Weighted clusters for the spin-1/2 XXZ model on the pendant-spin octahedral lattice, J = (1, 1), Δ = 3

Spins 1/2 sit on the infinite octahedral lattice with one extra site hanging from every site. Its 3D cell has six sites (A1 to A3, B1 to B3), and A2(−1,0,0) is A2 shifted by (−1,0,0) cells. Each cell's 15 bonds form two symmetry classes:
class 1, J₁ = 1: A1–A2, A1–A2(−1,0,0), A1–A2(0,0,1), A1–A2(−1,0,1), A1–A3, A1–A3(−1,0,0), A1–A3(0,1,0), A1–A3(−1,1,0), A2–A3, A2–A3(0,1,0), A2–A3(0,0,−1), A2–A3(0,1,−1) (making a connected net)
class 2, J₂ = 1: A1–B1, A2–B2, A3–B3 (to the pendant sites, making dimers)
H = Σ J (SˣᵢSˣⱼ + SʸᵢSʸⱼ + Δ SᶻᵢSᶻⱼ) counts each bond once, with Δ = 3 and ħ = 1. Bound the ground-state energy per site, e.

Bounds are rounded outwards (lower ones down, upper ones up). Gaps and percentages come from the printed numbers.

Let t₁, t₂ be the means of ⟨SˣSˣ + SʸSʸ⟩ over each class and z₁, z₂ those of ⟨SᶻSᶻ⟩ over each class. Then e = 2t₁ + 0.5 t₂ + 6z₁ + 1.5 z₂. One bond splits by its total Sᶻ, with levels −1.25, −0.25, 0.75. Term by term, e ≥ −(5/2) × 1.25 = −3.1250.

Any state bounds e from above. These repeat a unit along the given cell vectors, perhaps with commuting or disjoint gates on top, so that interval arithmetic can evaluate them on the infinite lattice.
optimized unit | repeated by | e ≤
six unentangled spins | (1,0,0) (0,1,0) (0,0,1) | −0.8797
six spins with 15 commuting gates exp(−iθSᶻSᶻ), one a bond, in local axes | (1,0,0) (0,1,0) (0,0,1) | −0.9901
one 12-site cluster | (1,1,0) (1,0,1) (0,1,1) | −0.9904
one 12-site cluster joined by two 4-site gates | (1,1,0) (1,0,1) (0,1,1) | −0.9990

For Anderson's cluster bound, spread one cell's total couplings, 12 for t₁, 3 for t₂, 36 for z₁ and 9 for z₂, over the matching terms in a cluster, to make an operator W. Averaged over its symmetry copies, ⟨W⟩ = 6e in the ground state, so e ≥ λ/6 for its lowest eigenvalue λ. The weights can be tuned, and other terms added with weights that cancel over equivalent places, since neither changes that average. These are six of 46 clusters tried with tuned weights, each the best trade-off of bound and simplicity in its size range, except V, picked as a weaker contrast:
I, a class-2 bond with three of its eight neighbours: A1, B1, A2(−1,0,0), A3(−1,0,0), A3(−1,1,0)
II, a class-2 bond with five of its eight neighbours: A1, B1, A2(−1,0,0), A3(−1,0,0), A3(−1,1,0), A2(−1,0,1), A2
III, a class-1 triangle with six of its 18 neighbours: A1, A2, A3, A1(1,0,0), A2(0,0,1), A3(0,1,0), B1, B2, B3
IV, a class-1 square with six of its 22 neighbours and two further sites: A1, A2, A1(1,0,0), A2(0,0,1), A3, A3(0,1,0), B3, B3(0,1,0), B1, B2, B1(1,0,0), B2(0,0,1)
V, a class-1 hexagon with six of its 30 neighbours: A1, A2, A3(0,0,−1), A1(0,−1,−1), A2(−1,−1,0), A3(−1,0,0), B1, B2, B3(−1,0,0), B3(0,0,−1), B1(0,−1,−1), B2(−1,−1,0)
VI, A1 with its nine neighbours and four further sites: A1, B1, A2, A3, A2(−1,0,0), A2(0,0,1), A3(−1,0,0), A3(0,1,0), A2(−1,0,1), A3(−1,1,0), A1(1,0,0), A1(−1,0,0), B1(1,0,0), B1(−1,0,0)

The table has certified lower bounds on e, with the number of free weights in brackets. The gap is from a row's best bound to the best trial state's energy, relative to that energy's magnitude, 0.9990.
cluster | sites | bonds by class | equal weights | tuned weights | added pair terms | added four-site terms | gap | seconds
I | 5 | 5+1 | −1.5163 | −1.1809 (4) | −1.1743 (6) | −1.1551 (10) | 16% | 0.1
II | 7 | 9+1 | −1.4801 | −1.1323 (10) | −1.1226 (18) | −1.1185 (87) | 12% | 0.5
III | 9 | 12+3 | −1.1323 | −1.1022 (4) | −1.1013 (6) | −1.0928 (111) | 9.4% | 3
IV | 12 | 12+6 | −1.0928 | none free | none free | none free | 9.4% | 0.5
V | 12 | 6+6 | −2.0155 | none free | none free | none free | 102% | 0.4
VI | 14 | 24+3 | −1.2233 | −1.0947 (6) | −1.0633 (12) | not run | 6.4% | 6
On VI, tuned weights close 57% of the gap from −1.2233 and added pair terms 14%. The 9 sites of III beat the 12 of V by 0.9227.

Number the sites of IV from 1 to 12. Equal weights put 1 for t₁ on 1–2, 1–4, 1–5, 1–6, 2–3, 2–5, 2–6, 3–4, 3–5, 3–6, 4–5, 4–6; 0.5 for t₂ on 1–9, 2–10, 3–11, 4–12, 5–7, 6–8; 3 for z₁ on 1–2, 1–4, 1–5, 1–6, 2–3, 2–5, 2–6, 3–4, 3–5, 3–6, 4–5, 4–6; 1.5 for z₂ on 1–9, 2–10, 3–11, 4–12, 5–7, 6–8. For total Sᶻ = 0, 1, 2, 3, 4, W's lowest levels are −6.5567, −6.0646, −5.5520, −5.0836, −2.9719, and no other sector goes below the least of them. Interval Cholesky factorization proves W ≥ −6.5568, so e ≥ −1.0928.

The best lower bound is the table's entry for VI with added pair terms, whose certificate isn't printed. So −1.0633 ≤ e ≤ −0.9990, which is 0.1193 to 0.1836 below the unentangled state's −0.8797.
uncertified mean | optimum of cluster VI | best trial state | difference × coefficient in e
t₁ | −0.0502 | −0.0236 | 0.0532
t₂ | −0.2916 | −0.2280 | 0.0318
z₁ | −0.0782 | −0.0785 | −0.0018
z₂ | −0.2320 | −0.2446 | −0.0189
The last column adds up to 0.0643, which is cluster VI's gap.

Reusing cluster IV, without added terms, at other values of Δ gives these bounds, beside its uncertified means:
Δ | e ≥ | t₁ | t₂ | z₁ | z₂
0 | −0.4416 | −0.13 | −0.36 | −0.03 | −0.12
1 | −0.6093 | −0.12 | −0.32 | −0.06 | −0.16
2 | −0.8362 | −0.10 | −0.29 | −0.07 | −0.20
4 | −1.3635 | −0.07 | −0.27 | −0.08 | −0.23
5 | −1.6414 | −0.05 | −0.26 | −0.08 | −0.24
7 | −2.2079 | −0.04 | −0.26 | −0.08 | −0.24
Used as a trial state at another Δ, the original ground state has energy e + (2z₁ + 0.5 z₂)(Δ − 3), which can't be below that row's bound. Since e ≤ −0.9990, Δ = 7 gives 2z₁ + 0.5 z₂ ≥ (−2.2079 + 0.9990)/4 ≥ −0.303 and Δ = 1 gives 2z₁ + 0.5 z₂ ≤ (−0.6093 + 0.9990)/(−2) ≤ −0.194.